Stability against breakup of charges (+1, +3, −1, −1, −2) of masses (5, 1, 1, 1, 1) in a plane

Five point charges move in a continuous plane, with H = Σ pᵢ²/2mᵢ + Σᵢ<ⱼ qᵢqⱼ/rᵢⱼ and ħ = 1. Particles 1 to 5 have charges +1, +3, −1, −1, −2 and masses 5, 1, 1, 1, 1. E is the bottom of the spectrum, at zero total momentum, with identical particles symmetric in space. Labels such as 13 name groups of particles. Is there a bound state, and by how much?

All bounds are rounded outwards (lower ones down, upper ones up), with T and the required −V rounded up. Percentages come from the printed numbers and, except the first trial function's, are rounded down.

By the HVZ theorem the continuum starts at the lowest breakup into two fragments. A trial energy proves binding only against lower bounds on those. A fragment with no attraction counts as 0, and a pair with attraction −g/r and ν = 1/mᵢ + 1/mⱼ has −2g²/ν. Triples are bounded below by a verified local energy (Barta) or by their pairs, and quadruples by a splitting into triples. Upper bounds come from Gaussians or from their own breakups. Rounded outwards:
13, 14: g = 1, ν = 1.2, energy [−1.667, −1.666]
15: g = 2, ν = 1.2, energy [−6.667, −6.666]
23, 24: g = 3, ν = 2, energy −9
25: g = 6, ν = 2, energy −36
123, 124: [−9.014, −9.000], not shown to be below its pair 23
125: [−36.055, −36.000], not shown to be below its pair 25
134: [−1.870, −1.857], at least 11% below its pair 13
135, 145: [−6.679, −6.666], not shown to be below its pair 15
234: [−15.179, −15.137], at least 68% below its pair 23
235, 245: [−38.027, −37.851], at least 5.1% below its pair 25
1234: [−15.302, −15.137]
1235, 1245: [−39.470, −38.159]
1345: [−6.680, −6.666]
2345: [−38.965, −38.145]

The breakups, up to symmetry, are:
fragments | their charges | energy
235 + 14 | 0, 0 | [−39.694, −39.517]
1235 + 4 | +1, −1 | [−39.470, −38.159]
2345 + 1 | −1, +1 | [−38.965, −38.145]
134 + 25 | −1, +1 | [−37.870, −37.857]
125 + 34 | +2, −2 | [−36.055, −36.000]
234 + 15 | +1, −1 | [−21.846, −21.803]
135 + 24 | −2, +2 | [−15.679, −15.666]
1234 + 5 | +2, −2 | [−15.302, −15.137]
123 + 45 | +3, −3 | [−9.014, −9.000]
1345 + 2 | −3, +3 | [−6.680, −6.666]
345 + 12 | −4, +4 | 0
The lowest is 235 + 14.

A first trial function is exp(−Σ aᵢⱼrᵢⱼ²), with a₁₃ = a₁₄ = 0.57, a₁₅ = 0.14, a₂₃ = a₂₄ = 0.16, a₂₅ = 14 and the rest zero. Its kinetic energy is Σaν ≈ (2 × 0.57 × 1.2 + 0.14 × 1.2 + 2 × 0.16 × 2 + 14 × 2) ≈ 30.2. Each ⟨1/r⟩ is √(2π/Ω), where Ω is the pair's resistance in a network of conductances aᵢⱼ: Ω₁₂ = 2.574, Ω₁₃ = Ω₁₄ = 1.494, Ω₁₅ = 2.594, Ω₂₃ = Ω₂₄ = 2.939, Ω₂₅ = 0.07097, Ω₃₄ = 2.740, Ω₃₅ = Ω₄₅ = 2.970. The potential energy is 3 × 1.562 − 2 × 2.051 − 2 × 1.556 − 6 × 1.462 − 6 × 9.409 + 1.514 + 4 × 1.454 ≈ −60.4. The total, about −30.2, is 24% short of −39.694.

Sums of such Gaussians, symmetrized and with every aᵢⱼ locally optimized as a random search adds terms, under a growing cap on their widths, give in ball arithmetic the upper bounds U. Margins are relative, and rounded down.
Gaussians | U | margin below −39.694 | below −39.517 (no proof) | seconds
1 | −30.7 | −22.7% | −22.4% | 0.04
4 | −38.4 | −3.26% | −2.83% | 0.2
12 | −39.6 | −0.237% | 0.210% | 0.6
35 | −40.167 | 1.19% | 1.64% | 1.9
100 | −40.283 | 1.48% | 1.93% | 5.9
300 | −40.304 | 1.53% | 1.99% | 34

U first passes −39.694 with 35 Gaussians. The system is bound, by at least 0.610. A separate splitting of H into triples gives E ≥ −44.35, so the binding energy is at most 4.84.

In the last trial state (⟨1/r⟩ is rounded so as to raise the energy, and ⟨r⟩ is uncertified):
pairs | qᵢqⱼ | ⟨1/r⟩ | ⟨r⟩ | ⟨r⟩ of the pair alone
12 | +3 | 2.1138 | 0.723 | –
13, 14 | −1 | 2.9496 | 0.657 | 0.600
15 | −2 | 2.4387 | 0.717 | 0.300
23, 24 | −3 | 3.1566 | 0.667 | 0.333
25 | −6 | 11.620 | 0.175 | 0.167
34 | +1 | 1.8368 | 0.879 | –
35, 45 | +2 | 2.6631 | 0.682 | –
Its potential energy is thus V ≤ −80.605, and its kinetic energy is found to be T ≤ 2.2593/m₁ + 18.540/m₂ + 1.9470/m₃ + 1.9470/m₄ + 17.420/m₅. For other masses the same state, best dilated, gives E ≤ −V²/(4T). That proves binding if it's below each breakup whose fragments don't have opposite charges, since a 1/r tail binds any that do. For a fragment of three or more, lighter particles keep the lower bound, and ones f times as heavy at worst multiply it by f. For example:
change | T | E ≤ | those breakups ≥ | verdict
m₁ × 0.8 | 40.419 | −40.18 | −39.63 (13 + 245) | bound
m₁ × 1.25 | 40.216 | −40.38 | −39.76 (13 + 245) | bound
m₂ × 0.8 | 44.941 | −36.14 | −39.70 (13 + 245) | undecided
m₂ × 1.25 | 36.598 | −44.38 | −49.21 (13 + 245) | undecided
m₃ × 0.8 | 40.793 | −39.81 | −39.70 (14 + 235) | bound
m₃ × 1.25 | 39.917 | −40.69 | −49.21 (14 + 235) | undecided
m₅ × 0.8 | 44.661 | −36.36 | −39.70 (13 + 245) | undecided
m₅ × 1.25 | 36.822 | −44.11 | −49.21 (13 + 245) | undecided
m₃ and m₄ × 0.8 | 41.280 | −39.34 | −39.41 (13 + 245) | undecided
m₃ and m₄ × 1.25 | 39.528 | −41.09 | −49.54 (13 + 245) | undecided
At the original masses it's enough that −V ≥ 79.998 > √(4 × 40.306 × 39.694). The repulsions add up to at most 18.84 and can only raise thresholds, so they could all be 3.2% stronger.